Young-diagram inequalities for an SU(4) strip with four sites and five squares per cell

For each n ∈ ℤ, the sites aₙ, bₙ, cₙ and dₙ have four states (colours), P swaps two sites, and

H = Σₙ [P(aₙ, bₙ) + P(aₙ, cₙ) + P(dₙ, bₙ₊₁) + P(bₙ, dₙ) + P(cₙ, aₙ₊₁) + P(bₙ, aₙ₊₁) + P(cₙ, dₙ)].

Bound the ground-state energy per cell, e, in exact rationals.

Bounds and percentage ranges are rounded outwards (lower ends down, upper ends up). The gap and percentages come from the printed bounds.

Averaged over n, let x = ⟨P(aₙ, bₙ)⟩, y = ⟨P(aₙ, cₙ) + P(dₙ, bₙ₊₁)⟩/2, z = ⟨P(bₙ, dₙ) + P(cₙ, aₙ₊₁)⟩/2, u = ⟨P(bₙ, aₙ₊₁)⟩ and v = ⟨P(cₙ, dₙ)⟩, so that e = x + 2y + 2z + u + v. A block here is two groups of sites, with one coupling inside each and one between them. The sum P(A) of all swaps in a group equals Σ(column − row) over the boxes of its Young diagram, which has at most four rows and is written by row lengths. The swaps across are P(A; B) = P(A ∪ B) − P(A) − P(B), and α⊗β → γ gives the diagrams of A, B and A ∪ B. A block's lowest level, averaged over its images under the lattice's symmetries, is a linear inequality on the means, and a linear program combines these.

Single bonds give x ≥ −1, y ≥ −1, z ≥ −1, u ≥ −1 and v ≥ −1, so e ≥ −1 − 2 − 2 − 1 − 1 = −7. Such blocks of three or four gain nothing in x, y, z, u and v alone.

Blocks of five sites:
- P(a₁, d₁, a₂; b₁, c₁) is least for [21]⊗[11] → [2111], at −5 − 0 + 1 = −4, so x + y + 2z + u + v ≥ −4 (the last optimum had −6).
Then e = (x + y + 2z + u + v) + y ≥ −4 − 1 = −5. An optimal point is x = −1, y = −1, z = 0, u = −1, v = −1. Such blocks of six gain nothing in x, y, z, u and v alone.

Bring in the uncoupled p = ⟨P(bₙ, cₙ) + P(dₙ, aₙ₊₁)⟩/2 and q = ⟨P(dₙ, cₙ₊₁)⟩, which must cancel in the end:
- 2P(a₁, d₁, a₂; b₁, c₁) − P(b₁, c₁) is least for [111]⊗[2] → [2111], at 2(−5 + 3 − 1) − 1 = −7, tied with [21]⊗[11] → [2111] and [21]⊗[2] → [221], so 2x + 2y + 4z + 2u + 2v − p ≥ −7.
- P(b₁, c₁, b₂, c₂; d₁, a₂) is least for [211]⊗[2] → [2211], at −5 + 2 − 1 = −4, tied with [22]⊗[11] → [2211], [22]⊗[2] → [222] and [31]⊗[11] → [3111], so x + 2y + 2z + u + v + q ≥ −4.
- 2P(d₁, c₂; a₂) − P(d₁, c₂) is least for [11]⊗[1] → [111], at 2(−3 + 1) − (−1) = −3, tied with [2]⊗[1] → [21], so 2y + 2p − q ≥ −3.
Then e = (2/5)(2x + 2y + 4z + 2u + 2v − p) + (1/5)(x + 2y + 2z + u + v + q) + (2/5)y + (1/5)(2y + 2p − q) ≥ −14/5 − 4/5 − 2/5 − 3/5 = −23/5 = −4.6. An optimal point is x = −3/5, y = −1, z = −3/5, u = 1/5, v = −1, p = −1/5, q = 3/5.

All two-group blocks of up to six among seven consecutive sites (ordered a₁, b₁, c₁, d₁, a₂, …), with 15 unknowns, stay at −23/5. The uncoupled p and q were picked with hindsight, by trying subsets of the means in this program's certificate.

From above, take products of antisymmetrized blocks. A swap is −1 inside one, and between blocks its mean is the chance of equal colours. Periods of 1, 2 and 3 cells were searched.
- Single sites, repeated every cell: give colour 1 to a₁, d₁ and colour 2 to b₁, c₁. Then x = 0, y = 0, z = 0, u = 0 and v = 0, so e ≤ 0.
- Pairs, repeated every cell: antisymmetrize a₁b₁ in colours {1, 2} and c₁d₁ in colours {3, 4}. Then x = −1, y = 0, z = 0, u = 1/2 and v = −1, so e ≤ −3/2 = −1.5.
- Up to four sites, repeated every cell: antisymmetrize a₁b₁c₁d₁ in a singlet. Then x = −1, y = (−1 + 1/4)/2 = −3/8, z = (−1 + 1/4)/2 = −3/8, u = 1/4 and v = −1, so e ≤ −13/4 = −3.25.

Numerically, weighted clusters of 8 sites certify e ≥ −4.117 (0.4 s for the best cluster tried), and a matrix-product state of bond dimension 32 certifies e ≤ −3.801 (7 s). The gap between the rational bounds −23/5 and −13/4 is 1.35, about 24% of the best upper bound's depth below the infinite-temperature energy of 1.75. By the numerical bounds, the rational lower bound's own error is 35 to 60% of that gap.

The matrix-product state has x = −0.758, y = −0.577, z = −0.479, u = −0.130, v = −0.801, p = −0.120 and q = 0.126 (uncertified). Its excess over −23/5, which includes its own error, is the sum of each inequality's slack times its multiplier:

inequality | slack | multiplier | product
2x + 2y + 4z + 2u + 2v − p ≥ −7 | 0.672 | 2/5 | 0.269
x + 2y + 2z + u + v + q ≥ −4 | 0.325 | 1/5 | 0.065
y ≥ −1 | 0.423 | 2/5 | 0.169
2y + 2p − q ≥ −3 | 1.480 | 1/5 | 0.296

These products, from the rounded means, add up to 0.799.

With coupling J on the v bonds, e = x + 2y + 2z + u + Jv. Keep to coupled pairs. Other blocks then matter too:
- P(b₁, c₁, b₂, c₂; a₂) is least for [211]⊗[1] → [2111], at −5 + 2 = −3, so x + y + z + u ≥ −3.

J | optimal x, y, z, u, v | e ≥
0 to 1 | −1, −1, −1, 0, 0 | −5
1 to 4 | −1, −1, 0, −1, −1 | −4 − J